Quantum Max Cut on a graph with 6 vertices and 8 edges, with weights

On 6 qubits, hᵢⱼ = (1 − SWAPᵢⱼ)/2 projects on a singlet. Bound the top eigenvalue λ of Σ w hᵢⱼ over the 8 edges:
w = 2 on 1–2, 2–3
w = 1 on 2–4, 2–5, 2–6, 4–5, 4–6, 5–6

Bounds are rounded outwards (lower ones down, upper ones up). Percentages come from the printed bounds, and the share of λ that the matching achieves is rounded down.

Any state's score bounds λ from below. A maximum cut, {1,3,5,6} | {2,4}, misses 2–4, 5–6, and scores 8/2 as a product state. Singlets on the matching 2–3, 4–5 leave 1/4 on the other edges, and score 3 + 7/4 = 4.75.

From above, a star of d edges has Σh ≤ (d+1)/2, so the positive parts of 2⟨h⟩ − 1 form a fractional matching. Its dual, yᵢ + yⱼ ≥ w with y = 2 on {2} and 1/2 on {4,5,6} (0 elsewhere), gives λ ≤ (10 + 3.5)/2 = 6.75.

Squares of Hermitian operators are nonnegative, and expand by h² = h and {hᵢⱼ, hᵢₖ} = (hᵢⱼ + hᵢₖ − hⱼₖ)/2.
  (4 − 2(h₁₂ + h₂₃) − (h₂₄ + h₂₅ + h₂₆))² = 16 − 7(h₁₂ + h₂₃) − 4(h₂₄ + h₂₅ + h₂₆) − 2h₁₃ − (h₁₄ + h₁₅ + h₁₆ + h₃₄ + h₃₅ + h₃₆) − 0.5(h₄₅ + h₄₆ + h₅₆), weight 28
  (10 − 5(h₁₂ + h₂₃) − 2(h₂₄ + h₂₅ + h₂₆))² = 100 − 47.5(h₁₂ + h₂₃) − 22(h₂₄ + h₂₅ + h₂₆) − 12.5h₁₃ − 5(h₁₄ + h₁₅ + h₁₆ + h₃₄ + h₃₅ + h₃₆) − 2(h₄₅ + h₄₆ + h₅₆), weight 8
  (3 − 2(h₄₅ + h₄₆ + h₅₆))² = 9 − 6(h₄₅ + h₄₆ + h₅₆), weight 43
The weighted sum is ≥ 0, with constant 28×16 + 8×100 + 43×9 = 1635. Dropping non-edges, each coefficient of −h should reach 288w:
  1–2, 2–3: 28×7 + 8×47.5 = 576
  2–4, 2–5, 2–6: 28×4 + 8×22 = 288
  4–5, 4–6, 5–6: 28×0.5 + 8×2 + 43×6 = 288
So λ ≤ 1635/288 < 5.6771.

Diagonalization certifies 5.41421 ≤ λ ≤ 5.41422. Measured from the lower end, the stars are 25% off and these squares 4.9%. At level k of a hierarchy, a semidefinite program finds the best sum of squares of degree-k polynomials in Paulis or swaps:
  Pauli level 1 (5 moments): λ ≤ 7.0001, 29% off
  swap level 1 (13 moments): λ ≤ 5.4192, 0.092% off
  Pauli level 2 (13 moments): λ ≤ 5.41422, <0.001% off
  swap level 2 (16 moments): λ ≤ 5.41422, <0.001% off

Uncertified ⟨h⟩ at swap level 1 (in brackets, one of several top eigenstates, symmetrized), for one edge of each symmetry class: 0.73 (0.73) on 1–2, 0.33 (0.33) on 2–4, 0.50 (0.50) on 4–5.

Total spin 3 scores 0. For each lower total spin S, the top eigenvalue, and its bound from swap level 1 with ⟨hS²⟩ = S(S+1)⟨h⟩ imposed:
  S = 2, irrep [5,1], dimension 6 − 1 = 5: x/2 ≈ 4.303, where x² − 10x + 12 = 0; bound 4.303
  S = 1, irrep [4,2], dimension 15 − 6 = 9: x/2 ≈ 5.414, where x² − 16x + 56 = 0; bound 5.415
  S = 0, irrep [3,3], dimension 20 − 15 = 5: 5; bound 5.001
Only S = 1 has a bound reaching λ.

By the printed squares alone, the matching achieves 4.75/5.6771 ≥ 83.6% of λ.